Local energies for the spin-3/2 XXZ model on a star with five arms

The bonds ⟨ij⟩ are 1–2, 1–3, 1–4, 1–5, 1–6. H = Σ J [SᵢˣSⱼˣ + SᵢʸSⱼʸ + Δ SᵢᶻSⱼᶻ], in the sector whose total Sᶻ is N below its maximum. Enclose the lowest eigenvalue E₀ for
  (a) N = 9; J = 4; Δ = 4
  (b) N = 9; J = 4; Δ = 0

Bounds are rounded outwards (lower ones down, upper ones up). Percentages come from the rounded numbers as printed.

(a) Turn site 1 by π about z, which reverses the sign of the transverse terms (Marshall). Label each site by its number m of steps down from Sᶻ = 3/2, and write each coefficient as ψ times the root of the product of the binomial coefficients C(3, m). No off-diagonal element is positive, so by Perron–Frobenius some ground state is nonnegative and has every symmetry. Up to the site permutations (2 3 4 5 6) and (2 3), and flipping all spins, the amplitudes (with their weights) are ψ₁ on 333000 (20), ψ₂ on 332100 (1080), ψ₃ on 331110 (1080), ψ₄ on 322200 (540), ψ₅ on 322110 (4860), ψ₆ on 321111 (2430), ψ₇ on 233100 (540), ψ₈ on 232200 (1620), ψ₉ on 232110 (9720), ψ₁₀ on 231111 (2430), ψ₁₁ on 222210 (9720), ψ₁₂ on 222111 (14580). The weight w counts the configurations that share an amplitude, times that product. H is symmetric for the squared norm Σ wψ², and ⟨H⟩ = Σ wψ(Hψ)/Σ wψ². On the amplitudes, H acts as
  (Hψ)₁ = −36ψ₁ − 54ψ₇
  (Hψ)₂ = −36ψ₂ − 6ψ₇ − 12ψ₈ − 36ψ₉
  (Hψ)₃ = −36ψ₃ − 36ψ₉ − 18ψ₁₀
  (Hψ)₄ = −36ψ₄ − 18ψ₈ − 36ψ₁₁
  (Hψ)₅ = −36ψ₅ − 12ψ₉ − 24ψ₁₁ − 18ψ₁₂
  (Hψ)₆ = −36ψ₆ − 6ψ₁₀ − 48ψ₁₂
  (Hψ)₇ = −2ψ₁ − 12ψ₂ − 12ψ₇ − 24ψ₈
  (Hψ)₈ = −8ψ₂ − 6ψ₄ − 8ψ₇ − 4ψ₈ − 24ψ₉
  (Hψ)₉ = −4ψ₂ − 4ψ₃ − 6ψ₅ − 4ψ₈ − 20ψ₉ − 12ψ₁₁
  (Hψ)₁₀ = −8ψ₃ − 6ψ₆ − 4ψ₁₀ − 32ψ₁₁
  (Hψ)₁₁ = −2ψ₄ − 12ψ₅ − 12ψ₉ − 8ψ₁₀ − 4ψ₁₁ − 12ψ₁₂
  (Hψ)₁₂ = −6ψ₅ − 8ψ₆ − 8ψ₁₁ − 28ψ₁₂
The row sums are −90, −90, −90, −90, −90, −90, −50, −50, −50, −50, −50, −50, so E₀ ≥ −90 (Gershgorin).

For any positive ψ, the lowest level is a weighted average of the entry-by-entry ratios Hψ/ψ, as the overlap of ψ with that nonnegative ground state shows. So the least ratio is a lower bound (Barta), while ⟨H⟩ is an upper bound. ψ = (2, 2, 2, 2, 2, 2, 1, 1, 1, 1, 1, 1) gives Hψ = (−126, −126, −126, −126, −126, −126, −64, −64, −64, −64, −64, −64), with ratios −63, −63, −63, −63, −63, −63, −64, −64, −64, −64, −64, −64. The least gives E₀ ≥ −64, and ⟨H⟩ = (−5040 − 272160 − 272160 − 136080 − 1224720 − 612360 − 34560 − 103680 − 622080 − 155520 − 622080 − 933120)/(80 + 4320 + 4320 + 2160 + 19440 + 9720 + 540 + 1620 + 9720 + 2430 + 9720 + 14580) = −3492/55 ≤ −63.4909.

ψ = (55, 55, 55, 55, 55, 55, 28, 28, 28, 28, 28, 28) gives Hψ = (−3492, −3492, −3492, −3492, −3492, −3492, −1778, −1778, −1778, −1778, −1778, −1778), with ratios of about −63.49, −63.49, −63.49, −63.49, −63.49, −63.49, −63.5, −63.5, −63.5, −63.5, −63.5, −63.5. The least gives E₀ ≥ −127/2 = −63.5, and ⟨H⟩ = (−3841200 − 207424800 − 207424800 − 103712400 − 933411600 − 466705800 − 26883360 − 80650080 − 483900480 − 120975120 − 483900480 − 725850720)/(60500 + 3267000 + 3267000 + 1633500 + 14701500 + 7350750 + 423360 + 1270080 + 7620480 + 1905120 + 7620480 + 11430720) ≤ −63.4954.

Hence −63.5 ≤ E₀ ≤ −63.4954, a gap of 0.017% of the trial energy's depth below the best unsymmetrized configuration (at −36). Numerically (uncertified) E₀ ≈ −63.49545, so the lower bound has 99% of the slack.

(b) Now
  (Hψ)₁ = −54ψ₇
  (Hψ)₂ = −6ψ₇ − 12ψ₈ − 36ψ₉
  (Hψ)₃ = −36ψ₉ − 18ψ₁₀
  (Hψ)₄ = −18ψ₈ − 36ψ₁₁
  (Hψ)₅ = −12ψ₉ − 24ψ₁₁ − 18ψ₁₂
  (Hψ)₆ = −6ψ₁₀ − 48ψ₁₂
  (Hψ)₇ = −2ψ₁ − 12ψ₂ − 8ψ₇ − 24ψ₈
  (Hψ)₈ = −8ψ₂ − 6ψ₄ − 8ψ₇ − 24ψ₉
  (Hψ)₉ = −4ψ₂ − 4ψ₃ − 6ψ₅ − 4ψ₈ − 16ψ₉ − 12ψ₁₁
  (Hψ)₁₀ = −8ψ₃ − 6ψ₆ − 32ψ₁₁
  (Hψ)₁₁ = −2ψ₄ − 12ψ₅ − 12ψ₉ − 8ψ₁₀ − 12ψ₁₂
  (Hψ)₁₂ = −6ψ₅ − 8ψ₆ − 8ψ₁₁ − 24ψ₁₂
The row sums are −54, −54, −54, −54, −54, −54, −46, −46, −46, −46, −46, −46, so E₀ ≥ −54.

ψ = (6, 6, 6, 6, 6, 6, 5, 5, 5, 5, 5, 5) gives Hψ = (−270, −270, −270, −270, −270, −270, −244, −244, −244, −244, −244, −244), with ratios −45, −45, −45, −45, −45, −45, −48.8, −48.8, −48.8, −48.8, −48.8, −48.8. The least gives E₀ ≥ −244/5 = −48.8, and ⟨H⟩ = (−32400 − 1749600 − 1749600 − 874800 − 7873200 − 3936600 − 658800 − 1976400 − 11858400 − 2964600 − 11858400 − 17787600)/(720 + 38880 + 38880 + 19440 + 174960 + 87480 + 13500 + 40500 + 243000 + 60750 + 243000 + 364500) = −4920/103 ≤ −47.7669.

ψ = (17, 17, 17, 17, 17, 17, 15, 15, 15, 15, 15, 15) gives Hψ = (−810, −810, −810, −810, −810, −810, −718, −718, −718, −718, −718, −718), with ratios of about −47.65, −47.65, −47.65, −47.65, −47.65, −47.65, −47.87, −47.87, −47.87, −47.87, −47.87, −47.87. The least gives E₀ ≥ −718/15 ≥ −47.8667, and ⟨H⟩ = (−275400 − 14871600 − 14871600 − 7435800 − 66922200 − 33461100 − 5815800 − 17447400 − 104684400 − 26171100 − 104684400 − 157026600)/(5780 + 312120 + 312120 + 156060 + 1404540 + 702270 + 121500 + 364500 + 2187000 + 546750 + 2187000 + 3280500) ≤ −47.8118.

Hence −47.8667 ≤ E₀ ≤ −47.8118, a gap of 0.11% of the trial energy's depth below the best unsymmetrized configuration (at 0). Numerically E₀ ≈ −47.8119, so the lower bound has over 99% of the slack.